The ground-state spin of Mn₇ as a ring of 7

All 7 sites are Mn³⁺ (s = 2). H = Σ J Sᵢ·Sⱼ over 7 bonds (model values, cm⁻¹):
J = 4 on 1–2, 1–7, 2–3, 3–4, 4–5, 5–6, 6–7
Without diagonalizing, which total spin from 0 to 14 has the least energy E(S)? M is the total Sᶻ.

Bounds are rounded outwards (lower ones down, upper ones up) unless marked “about”. Differences and the percentage come from the printed bounds.

Lieb–Mattis fails on the loop 1–2–3–4–5–6–7–1, with its 7 antiferromagnetic bonds. A best collinear state turns 2, 4, 6 down and frustrates 1–7, for an energy −112 + 2×16 = −80 and |M| = 2.

S(A) sums the spins on the sites A, and a ⊗ b → c gives the sizes of two spins and of their sum. In a coupled state Sᵢ acts as gᵢS(A) (projection theorem), with g = 1 at first. Joining A to B adds the energy K times the product S(A)·S(B), where K = Σ J gᵢgⱼ over the bonds between them:
  Align S(1,3) to 4: g = 1/2.
  Align S(4,6) to 4: g = 1/2.
  S(4,6) with S₅, 4 ⊗ 2 → 2: product (6 − 20 − 6)/2 = −10, K = 2×4×(1/2) = 4, energy −40; g scales by (20 − 10)/6 = 5/3 and −2/3.
  S(1,3) with S₂, 4 ⊗ 2 → 2: product (6 − 20 − 6)/2 = −10, K = 2×4×(1/2) = 4, energy −40; g scales by (20 − 10)/6 = 5/3 and −2/3.
  S(4,5,6) with S₇, 2 ⊗ 2 → 2: product (6 − 6 − 6)/2 = −3, K = 4×(5/6) = 10/3, energy −10; g scales by 1/2 and 1/2.
  S(1,2,3) with S(4,5,6,7), 2 ⊗ 2 → 0: product (0 − 6 − 6)/2 = −6, K = 4×(1/2)×(5/6) + 4×(5/12)×(5/6) = 55/18, energy −55/3.
So min E ≤ −2×40 − 10 − 55/3 = −325/3, with S = 0. A matrix-product state certifies E(0) ≤ −126.63. Any sector with a lower bound above that is out.

Split H − 16M into solvable pieces, whose minima add up to a lower bound. M′ is a piece's own M:
  4 S₁·S₂ − 8M′ is least at 2 ⊗ 2 → 1: 4×(−5) − 8×1 = −28; likewise S₁·S₇, S₂·S₃, S₃·S₄, S₄·S₅, S₅·S₆ and S₆·S₇
The pieces' fields total 2×8 = 16 on every site. The sum is −7×28 = −196, so at M = S, E(S) ≥ −196 + 16S. That reaches −126.63 at S ≈ 4.34, and excludes S ≥ 5.

A moment bound minimizes ⟨H⟩ requiring only ⟨O†O⟩ ≥ 0 for spin polynomials O of a given degree (at degree 3, scalars and vectors on connected sites), and that S² acts as S(S+1) in the moments used. Optimality adds two facts about a sector's lowest state: ⟨[H, Sᵢ·Sⱼ×Sₖ]⟩ = 0, and ⟨[O, [H, O]]⟩ ≥ 0 for O = Σ c Sᵢ·Sⱼ. Certified bounds on E(S) (costs are for S = 0), with a dash where one wasn't run:
S | multiplets | degree 1 (3 moments, <0.1 s) ≥ | degree 2 (27, <0.1 s) ≥ | + optimality (27, <0.1 s) ≥ | + degree 3 (67, 0.1 s) ≥ | trial ≤
0 | 260 | −151.37 | −127.32 | −127.28 | −126.78 | −126.63
1 | 735 | −149.20 | −125.30 | −125.17 | −124.60 | −123.32
2 | 1085 | −144.85 | −121.14 | – | – | –
3 | 1260 | −138.33 | −114.76 | – | – | –
4 | 1260 | −129.64 | −105.97 | – | – | –
The spins not listed are already excluded.

Degree 1 removes none; degree 2 removes S = 1 to 4. E(0) is enclosed to 0.15 cm⁻¹ (0.12% of 126.63). So the ground state has S = 0, and not the collinear 2. The lowest level of another spin lies between −124.6 + 126.63 = 2.03 and −123.32 + 126.78 = 3.46 cm⁻¹ higher. In H − hM, no higher spin crosses before h = 2.03 cm⁻¹, about 2.2 T at g = 2 (0.9337 cm⁻¹ per tesla).

Uncertified, symmetrized ⟨Sᵢ·Sⱼ⟩ at S = 0 in the last relaxation (trial state in brackets), for one bond of each symmetry class: −4.53 (−4.52) on 1–2.